Smearing bounds for a quantum plasma of two species

Point charges Z fill space on a rigid background of charge density −3/(4πr_s³), with Coulomb forces, in Hartree units. We bound the ground-state energy per particle, ε, at r_s = 0.04, 0.4, 2 and 20.

Species | Fixed share | Z | Mass | Statistics
A | 0.4 | 2 | 1 | Fermi, four flavours
B | 0.6 | 4 | 4 | Fermi, one flavour

Bounds are rounded outwards (lower ones down, upper ones up) unless marked ≈, and each species' trial energy is rounded up. Gaps come from the printed numbers.

Following Lieb and Narnhofer, smear each charge over a radius R, with a share Q(y) of it within yR. By Newton's theorem that lowers the repulsion, and with the self-energies Z²α/R added the electrostatic energy is positive. Here α = (1 + ∫₀¹Q²/y² dy)/2. The background costs ZβR²/(2r_s³) more, with β = ∫₀¹y² dQ. The best R = r_s∛(Zα/β) bounds the potential energy by −cZ^(5/3)/r_s, where c = (3/2)∛(α²β).

(a) The density ∝ y²(1 + 3y²) has Q = (7/22)y⁵ + (15/22)y⁷, so Q²/y² = (49/484)y⁸ + (105/242)y¹⁰ + (225/484)y¹². Then 2α = 1 + 49/4356 + 105/2662 + 225/6292 = 169190/155727, and β = 5/22 + 35/66 = 25/33. So ∛(α/β) = 0.8951 and c ≤ 0.9104.

(b) The density ∝ y(1 + y³)(1 − y³) has Q = (5/3)y⁴ − (2/3)y¹⁰, so Q²/y² = (25/9)y⁶ − (20/9)y¹² + (4/9)y¹⁸. Then 2α = 1 + 25/63 − 20/117 + 4/171 = 2160/1729, and β = 10/9 − 5/9 = 5/9. So ∛(α/β) = 1.040 and c ≤ 0.9011.

(c) The density ∝ (1 + 4y²)(1 − y⁵)/y has Q = (63/115)y² + (126/115)y⁴ − (18/115)y⁷ − (56/115)y⁹, so Q²/y² = (3969/13225)y² + (15876/13225)y⁴ + (15876/13225)y⁶ − (2268/13225)y⁷ − (504/575)y⁹ − (14112/13225)y¹¹ + (324/13225)y¹² + (2016/13225)y¹⁴ + (3136/13225)y¹⁶. Then 2α = 1 + 1323/13225 + 15876/66125 + 2268/13225 − 567/26450 − 252/2875 − 1176/13225 + 324/171925 + 672/66125 + 3136/224825 = 39153009/29227250, and β = 63/230 + 84/115 − 14/115 − 504/1265 = 245/506. So ∛(α/β) = 1.114 and c ≤ 0.9017.

The uniform ball has α = β = 3/5 and c = 9/10, the best of these. Here ⟨Z^(5/3)⟩ = 0.4 × 3.1748 + 0.6 × 10.079 = 7.3173, which one radius for all would raise to ∛(⟨Z²⟩²⟨Z⟩) = ∛(11.2² × 3.2) = 7.3767. Ideal Fermi seas bound the kinetic energy by (0.4 × 0.17402 + 0.6 × 0.14365)/r_s² ≈ 0.15580/r_s². From above, fermions take the best of a Fermi sea, a polarized one and a polarized determinant of Gaussians on a bcc lattice. The species are either mixed but independent, or apart in neutral domains, and the table has each one's energy per particle.

r_s | 0.04 | 0.4 | 2 | 20
ε ≥, uniform balls of one radius | −68.7 | −15.63 | −3.281 | −0.3316
ε ≥, (a) | −69.2 | −15.69 | −3.292 | −0.3327
ε ≥, (b) | −67.5 | −15.52 | −3.258 | −0.3293
ε ≥, (c) | −67.6 | −15.53 | −3.261 | −0.3296
ε ≥, uniform balls with R ∝ ∛Z | −67.3 | −15.50 | −3.254 | −0.3289
A mixed | 90.6 (sea) | −0.73 (sea) | −0.523 (crystal) | −0.0776 (crystal)
B mixed | −42.3 (sea) | −15.37 (crystal) | −3.642 (crystal) | −0.3956 (crystal)
ε ≤, mixed | 10.9 | −9.51 | −2.394 | −0.2684
A apart | 245.2 (sea) | −0.14 (sea) | −0.678 (crystal) | −0.1184 (crystal)
B apart | −36.6 (sea) | −16.64 (crystal) | −3.984 (crystal) | −0.4347 (crystal)
ε ≤, apart | 76.2 | −10.04 | −2.661 | −0.3081
best gap/(0.9⟨Z^(5/3)⟩/r_s) | 47% | 33% | 18% | 6.3%